Lowest energy at 3 flux quanta per cell in an oblique lattice with plane group p2

A spinless charge in the infinite plane has H = (−i∇ − A)² + V, with

V = 0.2 C₁ − 0.1 C₂
C₁ = cos y
C₂ = cos(x + y)

The coordinates are the phases bᵢ·r of the cell's reciprocal basis, so ∇² = ∂x² + 0.5∂x∂y + 1.25∂y², with energies in units of ħ²b₁²/2m. Reciprocal vectors G = (h, j) have integer entries, and |G|² = h² + 0.5hj + 1.25j². Lengths are in units of 1/b₁. The field B = curl A is uniform, and B times the cell's area is 2π × 3. Bound the bottom E₀ of the spectrum.

Bounds are rounded outwards (lower ones down, upper ones up) unless marked ≈, and the factors exp(−X/2) and √(1 − exp(−X)) below are rounded up. Percentages come from the printed numbers.

The cell's area is 4π²/√1.1875, so B ≈ 0.5203052, and without V the Landau levels are (2n + 1)B. Term by term, V ≥ v = −(0.2×1 + 0.1×1) = −0.3. Hence E₀ ≥ B + v ≥ 0.220. By the diamagnetic inequality, E₀ is also at least its value with no field, which plane waves put above −0.018. To mix the two, let K = (−i∇ − A)² ≥ B and write H = 0.9K + (0.1K + V). The bracket is at least the bottom of −0.1∇² + V, which plane waves put above −0.123. So E₀ ≥ 0.9B − 0.123 ≥ 0.345, better than either.

Let P project on the lowest Landau level. It turns a wave exp(iG·r) into exp(−X/2) times a unitary, with X = |G|²/2B. These are the waves of V and V²:

wave | G² | sum of coefficients' sizes ≤ | X | exp(−X/2) ≤
C₁ | 1.25 | 1 | 1.201 | 0.549
C₂ | 2.75 | 1 | 2.643 | 0.267
C₃ = cos x | 1 | 1 | 0.961 | 0.619
C₄ = cos 2y | 5 | 1 | 4.80 | 0.091
C₅ = cos(x + 2y) | 7 | 1 | 6.73 | 0.035
C₆ = cos(2x + 2y) | 11 | 1 | 10.57 | 0.006

So ‖PVP‖ ≤ 0.2×0.549 + 0.1×0.267 = 0.1365. Each wave leaks out of the level with amplitude √(1 − exp(−X)), so the squared coupling to higher levels is at most (0.2×0.837 + 0.1×0.964)² ≤ 0.0696. It's also at most ‖PV²P‖, and
V² = 0.025 − 0.02 C₃ + 0.02 C₄ − 0.02 C₅ + 0.005 C₆
makes that at most 0.025 + 0.02×0.619 + 0.02×0.091 + 0.02×0.035 + 0.005×0.006 ≤ 0.0400. The two blocks of H are at least B − 0.1365 ≥ 0.3838 and 3B + v ≥ 1.2609. The 2×2 matrix with that diagonal and squared coupling 0.04 gives E₀ ≥ 0.340, which is no improvement. From above, the level's Gaussian state damps each wave by exp(−X). Centred at (1, 1)π, where C₁ ≈ −1.00 and C₂ ≈ 1.00, it gives E₀ ≤ 0.454.

The unitaries for (1, 0) and (0, 1) commute up to exp(±2πi × 1/3), so they reduce to 3×3 clock and shift matrices, times phases exp(iθ₁) and exp(iθ₂). Now let P keep N levels. At each θ, Ritz's method gives an upper bound. Any E < (2N + 1)B + v is a lower one if no eigenvalue falls below it on subtracting [PV²P − (PVP)²]/[(2N + 1)B + v − E] (Schur). The best state's energy is stationary in θ, so a grid of half-spacing δ misses it by at most ½Σ|V(G)|(|h| + |j|)²δ² ≈ 0.300δ², an allowance that the lower bounds include.

N | (2N + 1)B + v | E₀ ≥ | E₀ ≤ | width/(B − E₀) | allowance for θ | time
1 | 1.26 | 0.390 | 0.409 | 16% | 0.00011 | 0.3 s
2 | 2.30 | 0.3993 | 0.4071 | 6.6% | 0.00011 | 0.3 s
4 | 4.38 | 0.40126 | 0.40205 | 0.66% | 1.3×10⁻⁵ | 0.6 s
8 | 8.55 | 0.401375 | 0.401397 | 0.019% | 1.3×10⁻⁵ | 0.9 s
20 | 21.03 | 0.401376 | 0.401389 | 0.011% | 1.3×10⁻⁵ | 2.7 s

So 0.401376 ≤ E₀ ≤ 0.401389, and the lattice lowers the energy by between 0.118916 and 0.118930. The table's percentages take B − E₀ as 0.118916. The lowest level's upper bound alone finds 94% of the proved 0.118916. At other fields:

flux quanta | B | E₀ | B − E₀
0 | 0 | [−0.018, −0.017] | [0.017, 0.018]
2 | 0.3469 | [0.253, 0.255] | [0.091, 0.094]
3 | 0.5203052 | [0.401376, 0.401389] | [0.118916, 0.118930]
6 | 1.0406 | [0.873, 0.874] | [0.166, 0.168]